Exactly solvable pieces for the SU(6) Heisenberg model on the bilayer dice lattice, J = (1, 1, 1)

SU(6) spins, each with six colours, sit on the infinite bilayer dice lattice. Its 2D cell has six sites (A1, A2, B1 to B4), and B2(1,0) is B2 shifted by (1,0) cells. Each cell's 15 bonds form three symmetry classes:
class 1, J₁ = 1: A1–B2, A1–B2(1,0), A1–B2(0,1), A1–B3, A1–B3(−1,0), A1–B3(0,−1), A2–B1, A2–B1(1,0), A2–B1(0,1), A2–B4, A2–B4(−1,0), A2–B4(0,−1) (in a layer, making separate nets)
class 2, J₂ = 1: B1–B2, B3–B4 (rungs, making dimers)
class 3, J₃ = 1: A1–A2 (rungs, making dimers)
H = Σ J Pᵢⱼ counts each bond once, and Pᵢⱼ swaps two sites' colours. Bound the ground-state energy per site, e.

Decimal bounds are rounded outwards (lower ones down, upper ones up). Gaps and percentages come from the printed numbers.

Let pₖ be the mean of ⟨P⟩ over class k. The classes have 2, 1/3 and 1/6 bonds per site, so e = 2p₁ + (1/3)p₂ + (1/6)p₃. An operator inequality on a small piece, averaged over its symmetry copies, constrains p₁, p₂ and p₃ in any state. Minimizing e under such constraints gives a lower bound. A piece's sites are numbered as listed. The sum C of all swaps within a set equals Σ (column − row) over the boxes of its Young diagram, which has at most six rows, and subsets' diagrams combine by the Littlewood–Richardson rule. Diagrams are given by row lengths, in the order of the C terms.

Single bonds allow −1 ≤ p₁, p₂, p₃ ≤ 1, so e ≥ −5/2, with the optimum p = (−1, −1, −1).

Stars.
(a) On the six-arm star {A1, B2, B3, B2(1,0), B2(0,1), B3(−1,0), B3(0,−1)}, P₁₂+P₁₃+P₁₄+P₁₅+P₁₆+P₁₇ = C(1…7) − C(2…7) has minimum −5, at [2,1⁵] [2,1⁴] (C = −14, −9), and next −4, for example at [2,2,1³] [2,2,1,1] (C = −9, −5). Its six bonds of class 1 give 6p₁ ≥ −5, which the last optimum's −6 violates.
(b) On the seven-arm star {A1, A2, B2, B3, B2(1,0), B2(0,1), B3(−1,0), B3(0,−1)}, P₁₂+P₁₃+P₁₄+P₁₅+P₁₆+P₁₇+P₁₈ = C(1…8) − C(2…8) has minimum −5, at [2,2,1⁴] [2,2,1³] (C = −14, −9) and [3,1⁵] [3,1⁴] (C = −12, −7), and next −4, for example at [2³,1,1] [2³,1] (C = −10, −6). Its bonds 1–3, 1–4, 1–5, 1–6, 1–7, 1–8 (class 1) and 1–2 (class 3) give 6p₁ + p₃ ≥ −5, which the last optimum's −7 violates.
By p₂ ≥ −1, (a) and (b), e = (1/3)p₂ + (1/6)(6p₁) + (1/6)(6p₁ + p₃) ≥ −1/3 − 5/6 − 5/6 = −2, now at p = (−5/6, −1, 0).

Complete multipartite pieces gain nothing, as p = (−5/6, −1, 0) still satisfies both inequalities kept for these pieces: 2p₁ + p₂ + p₃ ≥ −4, from equal weights on the square {A1, B1, A2, B2} (opposite corners first); and 4p₁ ≥ −4, from equal weights on the square {A1, A1(1,0), B3, B2(1,0)} (opposite corners first).

Trial states give upper bounds.
A group of n sites, antisymmetrized in n colours, has P = −1 inside. Between groups of n and m sites with s colours in common, ⟨P⟩ = s/(nm).
Colour {A1, A2, B1, B2} with 1,2,3,4 and {B3, B4} with 5,6, and repeat in every cell. Then p₁ = (2 × (−1) + 6 × 0 + 4 × 1/4)/12 = −1/12, p₂ = −1 and p₃ = −1, so e ≤ −2/3 < −0.6666.
Colour {A1, A2, B1, B2, B3(0,−1), B4(0,−1)} with 1,2,3,4,5,6, and repeat in every cell. Then p₁ = (4 × (−1) + 8 × 1/6)/12 = −2/9, p₂ = −1 and p₃ = −1, so e ≤ −17/18 < −0.9444.
Random colours have e = 5/12, and the second state gains 49/36 on that.

Each row keeps the pieces above it, except in the last column. Gaps run from the exact fractions above to the −17/18 of the second state, relative to that gain.
pieces added | inequalities kept for these pieces (the strongest for each left side) | e ≥ | gap | e ≥ from these and single bonds
single bonds | 6 | −2.5000 | 114% | −2.5000
stars | 8 | −2.0000 | 78% | −2.0000
complete multipartite pieces | 2 | −2.0000 | 78% | −2.5000
Of the inequalities kept in all rows together, six aren't printed above, as no bound in the table needs them.

So −2.0000 ≤ e ≤ −0.9444. The second state leaves slack 0 in p₂ ≥ −1, 11/3 in (a) and 8/3 in (b). Multiplied by 1/3, 1/6 and 1/6, that is 0%, 58% and 42% of the gap of 19/18. With e ≤ −17/18, single bonds and the lettered inequalities force −0.834 ≤ p₁ ≤ −0.222. Separable pairs have p₁ ≥ 0, so there are entangled bonds in class 1.

With unweighted pieces alone, the bound depends on the number of colours as follows:
colours | inequalities that decide | e ≥
2 | 3p₁ + p₂ ≥ −1 (four-arm star); 6p₁ + p₃ ≥ −1 (seven-arm star) | −1/2
3 | 3p₁ + p₂ ≥ −2 (four-arm star); 6p₁ + p₃ ≥ −2 (seven-arm star) | −1
4 | p₂ ≥ −1 (bond); 6p₁ ≥ −3 (six-arm star); 6p₁ + p₃ ≥ −3 (seven-arm star) | −4/3
5 | p₂ ≥ −1 (bond); 6p₁ ≥ −4 (six-arm star); 6p₁ + p₃ ≥ −4 (seven-arm star) | −5/3
6 | p₂ ≥ −1 (bond); 6p₁ ≥ −5 (six-arm star); 6p₁ + p₃ ≥ −5 (seven-arm star) | −2
8 | p₁ ≥ −1 (bond); p₂ ≥ −1 (bond); p₃ ≥ −1 (bond) | −5/2